Rydberg blockade on a 19-site patch of the Lieb lattice, at detuning Δ = 6

19 atoms sit on a square grid of spacing 1 (dots are empty):
  .  .  .  .  .  .  1
  2  3  4  5  6  7  8
  .  .  9  . 10  . 11
 12 13 14 15 16 17 18
  .  .  .  .  .  . 19
A radius of 1.6 blockades 32 pairs. No such pair may be doubly excited. In units of half the Rabi frequency, H = −Σ σˣᵢ − Δk on the allowed configurations, where k counts excited atoms and Δ = 6. Bound the lowest energy E₀.

Bounds, including those on Hψ/ψ, ⟨k⟩ and the cliques' levels, are rounded outwards (lower ones down, upper ones up). Widths come from the printed bounds.

Keeping the blockade only inside the cliques {1,7,8}, {2,3}, {4}, {5,6,10}, {9,13,14}, {11,17,18}, {12}, {15,16}, {19} enlarges the space, which can only lower the energy. Each clique is then a superatom whose drive grows as √size, with lowest level −(6 + √(36 + 4×3))/2 > −6.465, −(6 + √(36 + 4×2))/2 > −6.317 and −(6 + √(36 + 4×1))/2 > −6.163, so E₀ ≥ −4×6.465 − 2×6.317 − 3×6.163 = −56.983.

Off-diagonal elements are ≤ 0, so E₀ ≥ min Hψ/ψ for any ψ > 0 (Barta). The N(k) configurations with k excitations leave at most F(k) atoms free to be excited. Take ψ = 2.9ᵏ. Then Hψ/ψ (last column) is lowest for an excited set that leaves the most free:
k | N | such a set | its free atoms | F | −k/2.9 − 6k − 2.9F ≥
0 | 1 | {} | {1…19} | 19 | −55.1
1 | 19 | {2} | {1,4…19} | 17 | −55.65
2 | 139 | {2,12} | {1,4…11,14…19} | 15 | −56.19
3 | 507 | {1,2,12} | {4,5,6,9,10,11,14…19} | 12 | −53.84
4 | 1000 | {1,2,11,19} | {4,5,6,9,10,12…16} | 10 | −54.38
5 | 1076 | {1,2,11,12,19} | {4,5,6,9,10,14,15,16} | 8 | −54.93
6 | 601 | {1,2,4,6,11,19} | {12…16} | 5 | −52.57
7 | 158 | {1,2,4,6,11,12,19} | {14,15,16} | 3 | −53.12
8 | 20 | {1,2,4,6,11,12,14,16} | {19} | 1 | −53.66
9 | 1 | {1,2,4,6,11,12,14,16,19} | {} | 0 | −57.11
So this ψ gives E₀ ≥ −57.11. From above, ψ = 13ᵏ weights the rows by N×169ᵏ, mostly k = 8 (10.5%) and k = 9 (89.0%). The unrounded weights give ⟨k⟩ ≥ 8.884, so E₀ ≤ −(6 + 2/13)⟨k⟩ ≤ −54.67.

Now let ψ be any function of k. Barta gives E₀ ≥ −55.62 if every ratio r(k) = ψ(k+1)/ψ(k) has F(k)r(k) ≤ 55.62 − 6k − k/r(k−1). Rounding each down:
  r(0) = 55.62/19 → 2.927
  r(1) = (55.62 − 6 − 1/2.927)/17 → 2.898
  r(2) = (55.62 − 12 − 2/2.898)/15 → 2.861
  r(3) = (55.62 − 18 − 3/2.861)/12 → 3.047
  r(4) = (55.62 − 24 − 4/3.047)/10 → 3.03
  r(5) = (55.62 − 30 − 5/3.03)/8 → 2.996
  r(6) = (55.62 − 36 − 6/2.996)/5 → 3.523
  r(7) = (55.62 − 42 − 7/3.523)/3 → 3.877
  r(8) = (55.62 − 48 − 8/3.877)/1 → 5.556
and finally 55.62 − 54 − 9/5.556 ≈ 0.00013 ≥ 0. This is a tridiagonal eigenproblem with squared off-diagonals (k+1)F(k) = 19, 34, 45, 48, 50, 48, 35, 24, 9. Rayleigh's upper bound replaces F(k) by its mean (k+1)N(k+1)/N(k), giving 19, 2²×139/19 ≈ 29.3, 3²×507/139 ≈ 32.8, 4²×1000/507 ≈ 31.6, 5²×1076/1000 ≈ 26.9, 6²×601/1076 ≈ 20.1, 7²×158/601 ≈ 12.9, 8²×20/158 ≈ 8.10, 9²×1/20 ≈ 4.05.

Or each excited atom brings its own factor:
atoms | neighbours | factor | true occupation ≈
2, 12 | 2: {3} | 5.87 | 0.97
1, 19 | 1: {7,8} | 5.84 | 0.97
3, 13 | 3: {2,4,9} | 0.31 | <0.0001
4, 14 | 4: {3,5,9} | 5.87 | 0.97
6, 16 | 6: {5,7,10} | 5.87 | 0.97
8, 18 | 8: {1,7,11} | 0.31 | <0.0001
5, 15 | 5: {4,6,9,10} | 0.31 | <0.0001
11 | 11: {7,8,17,18} | 5.84 | 0.97
7, 17 | 7: {1,6,8,10,11} | 0.3 | <0.0001
9 | 9: {3,4,5,13,14,15} | 0.16 | <0.0001
10 | 10: {5,6,7,15,16,17} | 0.16 | <0.0001
Of the 3522 configurations, none is worse than the first of these three:
  {3,5,13,15} excited, {1,7,8,11,17,18,19} free: −24 − 4/0.31 − 3×5.84 − 2×0.3 − 2×0.31 ≥ −55.644
  {3,5,7,13,15,17} excited, none free: −36 − 4/0.31 − 2/0.3 ≥ −55.570
  {1,2,4,6,11,12,14,16,19} excited, none free: −54 − 3/5.84 − 6/5.87 ≥ −55.536
So E₀ ≥ −55.644, against −57.11 with one factor.

Barta's and Rayleigh's bounds, each optimized separately, with parameters counted after symmetry and widths relative to the 1.461347 that driving provably gains below −54:
  ψ(k), from the two tridiagonal eigenvalues (9 parameters): [−55.6197, −54.6752], 65%
  a factor per excited atom (11 parameters, 0.1 s): [−55.5353, −55.4613], 5.1%
  × a function of k (19 parameters): [−55.4680, −55.4613], 0.46%
  × a factor per free atom (28 parameters, 1 s): [−55.461415, −55.461347], 0.0047%
  × pair factors at distance 2 in the blockade graph (50 parameters, 5 s): [−55.461386, −55.461347], 0.0027%
  eigenvector (all 3522 configurations): [−55.461348, −55.461347]

Eigenvectors also give E₀ ≥ −53.2716 at Δ = 5.75 and −57.6557 at 6.25. By concavity in Δ, the ground state's ⟨k⟩ lies between 4(55.461347 − 53.2716) = 8.758988 and 4(57.6557 − 55.461347) = 8.777412. So a measurement finds the one maximum independent set with probability ≥ ⟨k⟩ − 8 ≥ 0.758988 (numerically 0.79).